Weighted clusters for the spin-1 Heisenberg model on the doubly decorated CdSO₄ net, J = (1, 0.4, 0.5, 0.8)

Spins 1 sit on the infinite CdSO₄ net with two extra sites in a row on every bond. Its 3D cell has ten sites (A1, A2, B1 to B4, C1 to C4), and B2(1,0,0) is B2 shifted by (1,0,0) cells. Each cell's twelve bonds form four symmetry classes:
class 1, J₁ = 1: A1–B1, A1–B2, A2–B3, A2–B4 (making three-site paths)
class 2, J₂ = 0.4: B1–B2(1,0,0), B3–B4(0,1,0) (making dimers)
class 3, J₃ = 0.5: A1–C1, A1–C2, A2–C3, A2–C4 (making three-site paths)
class 4, J₄ = 0.8: C1–C4(0,0,1), C2–C3 (making dimers)
H = Σ J Sᵢ·Sⱼ counts each bond once, with ħ = 1. Bound the ground-state energy per site, e.

Bounds are rounded outwards (lower ones down, upper ones up). Gaps and percentages come from the printed numbers.

Let c₁, c₂, c₃, c₄ be the means of ⟨S·S⟩ over each class. Then e = 0.4 c₁ + 0.08 c₂ + 0.2 c₃ + 0.16 c₄. Adding angular momenta shows 2c₁ ≥ −3 on a two-arm star (A1, B1, B2), c₁ + c₂ ≥ −3 on a two-arm star (B1, A1, B2(1,0,0)), c₃ + c₄ ≥ −3 on a two-arm star (C1, A1, C4(0,0,1)) and 2c₁ + c₃ ≥ −4 on a three-arm star (A1, B1, B2, C1). Multiplying by 0.12, 0.08, 0.16 and 0.04 and summing gives e ≥ −1.2400.

Any state bounds e from above. These repeat a unit along the given cell vectors, perhaps with commuting or disjoint gates on top, so that interval arithmetic can evaluate them on the infinite lattice.
optimized unit | repeated by | e ≤
20 unentangled spins | (1,1,0) (1,−1,0) (0,0,1) | −0.84 + 10⁻⁶
20 spins with 24 commuting gates exp(−iθSᶻSᶻ), one a bond, in local axes | (1,1,0) (1,−1,0) (0,0,1) | −1.0390
two 10-site clusters | (1,1,0) (1,−1,0) (0,0,1) | −1.0583
two 10-site clusters joined by four 3-site and two 2-site gates | (1,1,0) (1,−1,0) (0,0,1) | −1.0828

For Anderson's cluster bound, spread one cell's total couplings, 4 for c₁, 0.8 for c₂, 2 for c₃ and 1.6 for c₄, over the matching terms in a cluster, to make an operator W. Averaged over its symmetry copies, ⟨W⟩ = 10e in the ground state, so e ≥ λ/10 for its lowest eigenvalue λ. The weights can be tuned, and other terms added with weights that cancel over equivalent places, since neither changes that average. These are four of 16 clusters tried with tuned weights, each the best trade-off of bound and simplicity in its size range, except II, picked as a weaker contrast:
I, a class-3 bond with its four neighbours and two further sites: A1, C1, B1, B2, C2, C4(0,0,1), B1(−1,0,0), A2(0,0,1)
II, C1 with its two neighbours and five further sites: C1, A1, C4(0,0,1), A2(0,0,1), B1, B2, B1(−1,0,0), B2(1,0,0)
III, A1 with its four neighbours and four further sites: A1, B1, B2, C1, C2, B1(−1,0,0), B2(1,0,0), C3, C4(0,0,1)
IV, C1 with its two neighbours and seven further sites: C1, A1, C4(0,0,1), C2, A2(0,0,1), C3, B1, B2, B1(−1,0,0), B2(1,0,0)

The table has certified lower bounds on e, with the number of free weights in brackets. The gap is from a row's best bound to the best trial state's energy, relative to that energy's magnitude, 1.0828.
cluster | sites | bonds by class | equal weights | tuned weights | added pair terms | added four-site terms | gap | seconds
I | 8 | 2+1+3+1 | −1.1500 | −1.1358 (3) | −1.1266 (20) | −1.1265 (75) | 4.0% | 8
II | 8 | 2+2+2+1 | −1.1619 | −1.1431 (1) | −1.1431 (4) | none free | 5.6% | 0.5
III | 9 | 2+2+2+2 | −1.1183 | none free | none free | not run | 3.3% | 0.3
IV | 10 | 2+2+3+2 | −1.1475 | −1.1181 (3) | −1.1180 (20) | not run | 3.3% | 22
On IV, tuned weights close 45% of the gap from −1.1475 and added pair terms 0.15%.

Number the sites of III from 1 to 9. Equal weights put 2 for c₁ on 1–2, 1–3; 0.4 for c₂ on 2–7, 3–6; 1 for c₃ on 1–4, 1–5; 0.8 for c₄ on 4–9, 5–8. For total Sᶻ = 0, 1, 2, 3, 4, W's lowest levels are −11.1820, −11.1820, −10.7385, −10.1061, −9.3005, and no other sector goes below the least of them. Interval Cholesky factorization proves W ≥ −11.1821, so e ≥ −1.1183.

The best lower bound is the table's entry for IV with added pair terms, whose certificate isn't printed. So −1.1180 ≤ e ≤ −1.0828, which is 0.2428 to 0.2780 below the unentangled state's −0.84. Quantum Monte Carlo on 1440 sites at temperature 1/20 gives an uncertified −1.0889 ± 0.0002, 83% of the way from the lower bound to the upper.
uncertified mean | optimum of cluster IV | best trial state | difference × coefficient in e
c₁ | −1.3844 | −1.3679 | 0.0066
c₂ | −1.3427 | −1.1494 | 0.0155
c₃ | −0.8835 | −0.8479 | 0.0071
c₄ | −1.7504 | −1.7136 | 0.0059
The last column adds up to 0.0351, which differs from cluster IV's gap of 0.0352 owing to rounding.

Retuning cluster I, without added terms, at other values of J₃ gives these bounds, beside its uncertified means:
J₃ | e ≥ | c₁ | c₂ | c₃ | c₄
−0.1 | −1.0437 | −1.50 | −1.50 | 0.19 | −1.99
0.1 | −1.0437 | −1.50 | −1.50 | −0.19 | −1.99
0.3 | −1.0759 | −1.46 | −1.48 | −0.60 | −1.88
0.7 | −1.2119 | −1.34 | −1.50 | −1.02 | −1.68
0.9 | −1.2978 | −1.29 | −1.52 | −1.12 | −1.61
1.3 | −1.4876 | −1.20 | −1.55 | −1.24 | −1.50
Used as a trial state at another J₃, the original ground state has energy e + (0.4 c₃)(J₃ − 0.5), which can't be below that row's bound. Since e ≤ −1.0828, J₃ = 1.3 gives c₃ ≥ (−1.4876 + 1.0828)/0.32 ≥ −1.265 and J₃ = 0.1 gives c₃ ≤ (−1.0437 + 1.0828)/(−0.16) ≤ −0.244.